Certifying the spin gap of a hexagonal bipyramid in the Hubbard model

The eight sites have one orbital each, and the 18 bonds are 1–2–…–7, 1–6, 1–7, 1–8, 2–7, 2–8, 3–7, 3–8, 4–7, 4–8, 5–7, 5–8 and 6–8. The Hamiltonian is H = −t Σ hᵢⱼ + U Σ nᵢ↑nᵢ↓, where hᵢⱼ = Σσ (c†ᵢσ cⱼσ + h.c.) hops along a bond. Here t = 1 and U = 2, so energies are in units of t.

For eight electrons in this finite lattice model, E(S) is the lowest energy with total spin S. Which spin lies lowest, and by how much?

Bounds are rounded outwards (lower ones down, upper ones up, after a tiny safety margin that can shift even round values). Gaps and percentages come from the rounded numbers.

The one-electron levels are −4.606, −1 (twice), 0, 1 (twice), 2 and 2.606, so eight free electrons close a shell below a gap of 1.000. The odd ring on sites 1, 2 and 7 puts the graph outside Lieb's theorem. The table has the first four of the five possible spins.

S | multiplets | free electrons | E(S) ≤ (numerical eigenvector)
0 | 1,764 | −13.21 | −9.455
1 | 2,352 | −12.21 | −8.876
2 | 720 | −10.21 | −7.451
3 | 63 | −7.21 | −5.597

The trial states suggest Δ = E(1) − E(0) ≈ 0.579, but a positive lower bound on Δ needs a lower bound on E(1) above −9.455. We minimize ⟨H⟩ over moments for which ⟨A†B⟩ is a positive semidefinite matrix, and verify the dual solution in interval arithmetic. The sector enters as ⟨A†Z⟩ = 0 for Z = Σnᵢ − 8 and the total Sᶻ − S and S⁺, which annihilate a multiplet's top state. Moments are averaged over the 24 permutations of the sites that preserve H. Rung 0 draws A and B from 1, cᵢσ, nᵢ, nᵢ↑nᵢ↓, cᵢ↑cᵢ↓ and the spins Sᵢ, and each later rung adds a family, all together with adjoints, spin-rotated images and i ↔ j.

rung | added | moments | seconds | E(0) ≥ | E(1) ≥ | Δ ≥ | Δ ≤
0 | – | 35 and 59 | 0.08 | −12.550 | −12.001 | −2.546 | 3.674
1 | nᵢ↓cᵢ↑ on the 8 sites | 46 and 81 | 0.08 | −10.103 | −9.511 | −0.056 | 1.227
2 | Sᶻᵢcⱼ↑ + S⁻ᵢcⱼ↓ on the 18 bonds | 109 and 215 | 0.3 | −9.650 | −9.217 | 0.238 | 0.774
3 | Sᶻᵢcₖ↑ + S⁻ᵢcₖ↓ on the 10 pairs i, k two bonds apart | 162 and 343 | 0.7 | −9.488 | −9.038 | 0.417 | 0.612
4 | c†ᵢσ cⱼσ′ and cᵢσ cⱼσ′ on the 18 bonds | 214 and 463 | 1.3 | −9.488 | −9.030 | 0.425 | 0.612
5 | c†ⱼ↓cᵢ↑cᵢ↓ on the 18 bonds | 296 and 652 | 2.1 | −9.482 | −8.989 | 0.466 | 0.606
6 | nᵢcⱼ↑ on the 18 bonds | 424 and 912 | 4.1 | −9.477 | −8.976 | 0.479 | 0.601

Rung 2 is the first to prove Δ > 0, and the last bracket is 21% as wide as the expected gap. For the other spins, rung 1 without the condition on S⁺ gives E(S) ≥ −8.024 for all S ≥ 2. So the ground state is a singlet, and these bounds put every other spin at least 0.479 higher. Here the sectors are small enough for verified Cholesky factorizations of H − E. With the numerical eigenvectors they give −9.4560 ≤ E(0) ≤ −9.4559 and −8.8769 ≤ E(1) ≤ −8.8768, so 0.5790 ≤ Δ ≤ 0.5792. The differences of each rung's two lower bounds, 0.592, 0.433, 0.450, 0.458, 0.493 and 0.501 from rung 1 on, are only estimates. At rung 6, a rotation-invariant mixture with only ⟨S²⟩ ≥ 2 has 424 moments and gives E(1) ≥ −9.226, a loss of 0.250. Keeping Sᶻ = 1 but dropping the condition on S⁺ gives −8.977, a loss of 0.001.

Some uncertified moments at rung 6, beside the symmetry-averaged trial states', are:

moment | S = 0, optimum | S = 0, trial | S = 1, optimum | S = 1, trial
⟨Sᶻ₁⟩ | 0.000 | 0.000 | 0.083 | 0.080
⟨Sᶻ₇⟩ | 0.000 | 0.000 | 0.250 | 0.260
⟨h₁₂⟩ | 1.072 | 1.077 | 0.868 | 0.877
⟨h₁₇⟩ | 0.526 | 0.527 | 0.547 | 0.549
electrons per orbital at −1.000 | 1.939 | 1.945 | 1.926 | 1.953
electrons per orbital at 0.000 | 1.956 | 1.964 | 1.032 | 1.000
electrons per orbital at 1.000 | 0.058 | 0.050 | 0.533 | 0.524
electrons per orbital at 2.000 | 0.021 | 0.020 | 0.041 | 0.044

For other values of U the first rungs give these lower bounds on Δ.

U | E(0) ≤ | E(1) ≤ | difference | rung 1 | rung 2 | rung 3 | rung 4 | rung 5 | rung 6
−8 | −36.507 | −31.473 | 5.034 | 3.044 | 3.199 | 3.552 | 3.601 | 3.931 | 4.195
−2 | −17.802 | −16.253 | 1.549 | 0.996 | 1.050 | 1.218 | 1.288 | 1.375 | 1.425
1 | −11.227 | −10.454 | 0.773 | 0.560 | 0.650 | 0.720 | 0.724 | 0.741 | 0.745
4 | −6.598 | −6.258 | 0.340 | −1.151 | −0.445 | −0.108 | −0.096 | −0.023 | 0.010
8 | −3.599 | −3.396 | 0.203 | −1.912 | −0.784 | −0.355 | −0.343 | −0.284 | −0.245
16 | −2.030 | −1.897 | 0.133 | −1.306 | −0.243 | 0.009 | 0.011 | 0.024 | 0.033